A lower bound from overlapping impurity models for the nonatetraenyl anion in the Hubbard model

The neutral parent is C₉H₁₁, with the SMILES [CH2]C=CC=CC=CC=C. Its nine carbons, numbered in that order, have one π orbital each, and the eight bonds are 1–2–…–9. The Hamiltonian is H = −t Σ hᵢⱼ + U Σ nᵢ↑nᵢ↓, where hᵢⱼ = Σσ (c†ᵢσ cⱼσ + h.c.) hops along a bond. Here t = 1 and U = 3, so energies are in units of t.

We bound E₀, the lowest energy of this finite lattice model with 10 π electrons, by writing H as small impurity models plus free electrons.

Bounds are rounded outwards (lower ones down, upper ones up). Gaps and their percentages come from the printed numbers.

The Hückel levels are ±1.902, ±1.618, ±1.176, ±0.618 and 0, so 10 free electrons close a shell below a gap of 0.618. The best determinant found, which breaks spin symmetry with |n↑ − n↓| up to 0.75, gives −2.611 and a Lanczos vector of spin 0 over 15,876 determinants gives E₀ ≤ −3.701. The difference, 1.090, serves as the correlation energy.

Let P be the spin-summed density matrix of free electrons at a temperature τ. For τ = 1, the best of seven tried for single atoms, the chemical potential is 0.32 and the occupations, each rounded from its full value, are 1.80, 1.75, 1.63, 1.44, 1.16, 0.85, 0.60, 0.43 and 0.34. In P, atom i is tied to just one other orbital, its bath fᵢ ∝ Σ Pᵢⱼcⱼ over j ≠ i. Since 3n↑n↓ = 1.5(n − 1)² + 1.5(n − 1), we take from H, for each atom, the two-orbital piece 1.5(nᵢ − 1)² − vΣσ(c†ᵢσfᵢσ + h.c.) + a(nᵢ − 1) + b(Σσ f†ᵢσfᵢσ − 1), with fᵢ normalized. What remains has no interaction, and the lowest energies of all the parts add up to a lower bound, although the fᵢ overlap. A piece's lowest energy is taken over all electron numbers. Below, fᵢ is row i of 100P, rounded and without its smallest entries, for the first of the equivalent atoms; v, a and b are tuned; and the slack is the piece's mean in the symmetry-averaged trial state less its bound.

atoms | fᵢ ∝ | v | a | b | energy ≥ | slack
1, 9 | 43c₂ − 3c₃ − 3c₄ | 0.41 | −0.88 | −0.24 | −0.4042 | 0.087
2, 8 | 43c₁ + 40c₃ − 3c₅ − 2c₄ | 0.65 | −0.73 | −0.34 | −0.7679 | 0.093
3, 7 | 40c₂ + 40c₄ − 3c₁ − 3c₆ − 2c₅ | 0.54 | −0.86 | −0.36 | −0.5960 | 0.119
4, 6 | 40c₃ + 40c₅ − 3c₁ − 3c₇ − 2c₂ − 2c₆ | 0.56 | −0.9 | −0.38 | −0.6342 | 0.118
5 | 40c₄ + 40c₆ − 3c₂ − 3c₈ − 2c₃ − 2c₇ | 0.52 | −0.84 | −0.34 | −0.5614 | 0.099

The 9 pieces add up to at least −5.366. H's one-body matrix less theirs has eigenvalues e = 0.828, 0.944, 0.953, 1.026, 1.028, 1.035, 1.242, 1.581 and 1.923, and the remainder is Σ e(n − 1) over those orbitals, plus (U/2)(10 − 9) = 1.5. With 10 electrons Σ e(n − 1) is at least −1.002, so E₀ ≥ 1.5 − 1.002 − 5.366 = −4.868. The 9 pieces' slacks add up to 0.933, which is 80% of the 1.167 between this and the upper bound. The pieces take so much hopping that the gap at the Fermi level shrinks from 0.618 to 0.007 in the remainder.

With P unrounded, τ sets how far the baths reach. A piece can also be a bond with its baths (orthogonalized to it and each other), any one-body terms and tuned shares of U. Each bound is found and verified in about 0.09 s for atoms and 0.3 s for bonds, and gaps are shares of the correlation energy.

τ | neighbours' share of Σ Pᵢⱼ², i ≠ j | E₀ ≥ from 9 atoms | gap | E₀ ≥ from 8 bonds | gap
0.1 | 84% | −5.196 | 137% | −4.312 | 56%
0.2 | 90% | −5.141 | 132% | −4.301 | 55%
0.3 | 93% | −5.045 | 123% | −4.268 | 52%
0.5 | 97% | −4.886 | 109% | −4.145 | 41%
0.7 | 99% | −4.827 | 103% | −4.070 | 34%
1 | 99% | −4.816 | 102% | −4.070 | 34%
2 | 99.9% | −4.888 | 109% | −4.148 | 41%

At τ = 1, the 7 connected triples with their baths (up to six orbitals, 9.5 s) give E₀ ≥ −3.859, a gap of 14%. Without baths, the bounds and gaps are −7.628 (360%) for atoms, −5.939 (205%) for bonds, −4.413 (65%) for triples and −4.034 (31%) for connected sets of four. At best, −3.859 ≤ E₀ ≤ −3.701. At other U, the best of those temperatures give:

U | best determinant | E₀ ≤ | τ | E₀ ≥ from atoms | gap | τ | E₀ ≥ from bonds | gap
0.5 | −9.2293 | −9.2717 | 0.1 | −9.3443 | 171% | 0.1 | −9.2954 | 56%
1 | −7.833 | −8.002 | 0.1 | −8.259 | 152% | 0.1 | −8.082 | 47%
2 | −5.061 | −5.706 | 0.5 | −6.476 | 119% | 0.7 | −5.941 | 36%
4 | −0.604 | −1.932 | 1 | −3.330 | 105% | 1 | −2.410 | 36%
8 | 5.072 | 3.755 | 2 | 1.687 | 157% | 1 | 2.981 | 59%